Weighted clusters for the transverse-field Ising ferromagnet on the J₁–J₂–J₃ honeycomb lattice, J = (−1, −0.3, −1), h = 6

Spins 1/2 with Pauli matrices X, Y, Z sit on the infinite J₁–J₂–J₃ honeycomb lattice. Its 2D cell has two sites (A1, A2), and A2(−1,0) is A2 shifted by (−1,0) cells. Each cell's twelve bonds form three symmetry classes:
class 1, J₁ = −1: A1–A2, A1–A2(−1,0), A1–A2(0,−1) (first neighbours, making a connected net)
class 2, J₂ = −0.3: A1–A1(1,0), A1–A1(0,1), A1–A1(1,−1), A2–A2(1,0), A2–A2(0,1), A2–A2(1,−1) (second neighbours, making separate nets)
class 3, J₃ = −1: A1–A2(1,−1), A1–A2(−1,1), A1–A2(−1,−1) (third neighbours, making separate nets)
H = Σ J ZᵢZⱼ − h Σ Xᵢ counts each bond once, with h = 6. Bound the ground-state energy per site, e.

Bounds are rounded outwards (lower ones down, upper ones up), and a tiny safety margin can shift even round values. Gaps and percentages come from the printed numbers.

Let z₁, z₂, z₃ be the means of ⟨ZZ⟩ over each class and x that of ⟨X⟩ over the sites. Then e = −1.5 z₁ − 0.9 z₂ − 1.5 z₃ − 6x. A site's X term anticommutes with its half of its bonds, of norm 3.9. Their squares add, so e ≥ −√(6² + 3.9²) ≥ −7.1562.

Any state bounds e from above. These repeat a unit along the given cell vectors, perhaps with commuting or disjoint gates on top, so that interval arithmetic can evaluate them on the infinite lattice.
optimized unit | repeated by | e ≤
two unentangled spins | (1,0) (0,1) | −6.2076
two spins with 12 commuting gates exp(−iθSᶻSᶻ), one a bond, in local axes | (1,0) (0,1) | −6.2566
one 16-site cluster | (3,−2) (1,2) | −6.2382
one 16-site cluster joined by four 4-site gates | (2,0) (2,−4) | −6.2507

For Anderson's cluster bound, spread one cell's total couplings, −3 for z₁, −1.8 for z₂, −3 for z₃ and −12 for x, over the matching terms in a cluster, to make an operator W. Averaged over its symmetry copies, ⟨W⟩ = 2e in the ground state, so e ≥ λ/2 for its lowest eigenvalue λ. The weights can be tuned, and other terms added with weights that cancel over equivalent places, since neither changes that average. These are six of 50 clusters tried with tuned weights, each the best trade-off of bound and simplicity in its size range, except IV, picked as a weaker contrast:
I, a triangle with two of its 16 neighbours: A1, A2, A1(1,0), A1(1,1), A1(−1,1)
II, A1 with six of its twelve neighbours: A1, A2, A2(−1,0), A2(0,−1), A2(1,−1), A2(−1,1), A2(−1,−1)
III, a triangle with six of its 16 neighbours: A1, A2, A1(1,0), A1(0,1), A1(1,−1), A2(1,0), A2(−1,0), A1(1,1), A1(−1,1)
IV, a class-2 triangle with six of its 19 neighbours: A1, A1(1,0), A1(0,1), A2(1,0), A2(−1,0), A2(0,1), A2(0,−1), A2(1,−1), A2(−1,1)
V, a 5-site simplex with six of its 19 neighbours: A1, A2, A1(1,0), A2(0,−1), A2(1,−1), A1(1,−1), A1(0,1), A2(0,1), A2(−1,1), A1(1,1), A1(−1,1)
VI, a square with eight of its 24 neighbours: A1, A1(1,0), A2(0,1), A2(−1,1), A2, A1(0,1), A1(1,−1), A2(−1,2), A2(1,0), A2(−1,0), A1(1,1), A1(−1,1)

The table has certified lower bounds on e, with the number of free weights in brackets. The gap is from a row's best bound to the best trial state's energy, relative to that energy's magnitude, 6.2566.
cluster | sites | bonds by class | equal weights | tuned weights | added pair terms | added three-site terms | gap | seconds
I | 5 | 2+3+2 | −6.7023 | −6.5717 (3) | −6.5708 (5) | none free | 5.0% | <0.1
II | 7 | 3+9+3 | −6.6659 | −6.4550 (3) | −6.4549 (5) | −6.4549 (7) | 3.2% | 0.2
III | 9 | 7+11+5 | −6.5159 | −6.3893 (15) | −6.3887 (47) | not run | 2.1% | 0.9
IV | 9 | 6+9+6 | −6.4895 | −6.4192 (3) | −6.4137 (7) | −6.4135 (21) | 2.5% | 0.5
V | 11 | 11+15+7 | −6.4586 | −6.3554 (22) | −6.3528 (78) | not run | 1.5% | 18
VI | 12 | 11+18+8 | −6.4776 | −6.3462 (12) | −6.3419 (45) | not run | 1.4% | 5
On VI, tuned weights close 59% of the gap from −6.4776 and added pair terms 1.9%.

Number the sites of VI from 1 to 12. Each row's terms share its weight evenly.
for | terms | equal weight | mean in a ground state of that W | tuned weight
z₁ | 1–5, 2–5, 3–6, 4–6 | −12/11 | 0.418 | −1.8
z₁ | 1–10, 2–9, 3–11, 4–12 | −12/11 | 0.349 | −0.1
z₁ | 5–6 | −3/11 | 0.499 | −1
z₁ | 9–11, 10–12 | −6/11 | 0.338 | −0.1
z₂ | 1–2, 3–4 | −0.2 | 0.307 | 0
z₂ | 1–6, 2–6, 3–5, 4–5 | −0.4 | 0.393 | −1
z₂ | 1–7, 2–7, 3–8, 4–8 | −0.4 | 0.210 | 0.2
z₂ | 1–12, 2–11, 3–9, 4–10 | −0.4 | 0.323 | 0.1
z₂ | 5–9, 5–10, 6–11, 6–12 | −0.4 | 0.373 | −1.1
z₃ | 1–4, 2–3 | −0.75 | 0.385 | 0
z₃ | 5–7, 6–8 | −0.75 | 0.300 | −1
z₃ | 5–11, 5–12, 6–9, 6–10 | −1.5 | 0.411 | −2
x | 1, 2, 3, 4 | −4 | 0.835 | −1.6
x | 5, 6 | −2 | 0.721 | −7.8
x | 7, 8 | −2 | 0.942 | −0.4
x | 9, 10, 11, 12 | −4 | 0.855 | −2.2
Equal weights let x be 0.721 on site 5 but 0.942 on the equivalent site 7. Tuning gives these two terms the weights −3.9 and −0.20, and both means become 0.853 in a mixture of the tuned W's lowest states. With these rounded weights, interval Cholesky factorization proves W ≥ −12.6938, so e ≥ −6.3469. The table's −6.3462 comes from a separate certificate, with the weights tuned to seven decimals.

That optimum still tells apart operators that the lattice makes equivalent. Added terms equalize the set below, the best of up to four tried, using one of the 33 further free weights.
added terms | mean beforehand | weight
Z₁Z₁₁, Z₄Z₉, Z₃Z₁₀, Z₂Z₁₂ | 0.310 | 0.24
Z₆Z₇, Z₅Z₈ | 0.274 | −0.24
The 16 earlier weights are now −1.93, −0.04, −0.98, −0.05, 0.09, −1.04, 0.15, 0.13, −1.13, 0, −0.99, −2.01, −1.28, −8.28, −0.62, −1.82. With this rounding, W ≥ −12.6876, so e ≥ −6.3438, a gain of 0.0031. The table's −6.3419 comes from a separate certificate, with all 45 free weights tuned to seven decimals.

The best lower bound is the table's entry for VI with added pair terms, whose certificate isn't printed. So −6.3419 ≤ e ≤ −6.2566, which is 0.0490 to 0.1343 below the unentangled state's −6.2076. Quantum Monte Carlo on 968 sites at temperature 1/10 gives an uncertified −6.2599 ± 0.0026, 96% of the way from the lower bound to the upper.
uncertified mean | optimum of cluster VI | best trial state | difference × coefficient in e
z₁ | 0.3172 | 0.3705 | −0.0800
z₂ | 0.3021 | 0.3492 | −0.0424
z₃ | 0.3175 | 0.3666 | −0.0737
x | 0.8530 | 0.8061 | 0.2814
The last column adds up to 0.0853, which is cluster VI's gap.

Retuning cluster V, without added terms, at other values of h gives these bounds, beside its uncertified means:
h | e ≥ | z₁ | z₂ | z₃ | x
0 | −3.9001 | 1.00 | 1.00 | 1.00 | 0.00
2 | −4.1574 | 0.93 | 0.93 | 0.93 | 0.26
4 | −4.9458 | 0.72 | 0.71 | 0.72 | 0.54
8 | −8.1895 | 0.14 | 0.12 | 0.15 | 0.96
10 | −10.1291 | 0.09 | 0.07 | 0.09 | 0.98
14 | −14.0795 | 0.05 | 0.03 | 0.05 | 0.99
Used as a trial state at another h, the original ground state has energy e + (−x)(h − 6), which can't be below that row's bound. Since e ≤ −6.2566, h = 8 gives x ≤ (−8.1895 + 6.2566)/(−2) ≤ 0.967 and h = 4 gives x ≥ (−4.9458 + 6.2566)/2 ≥ 0.655.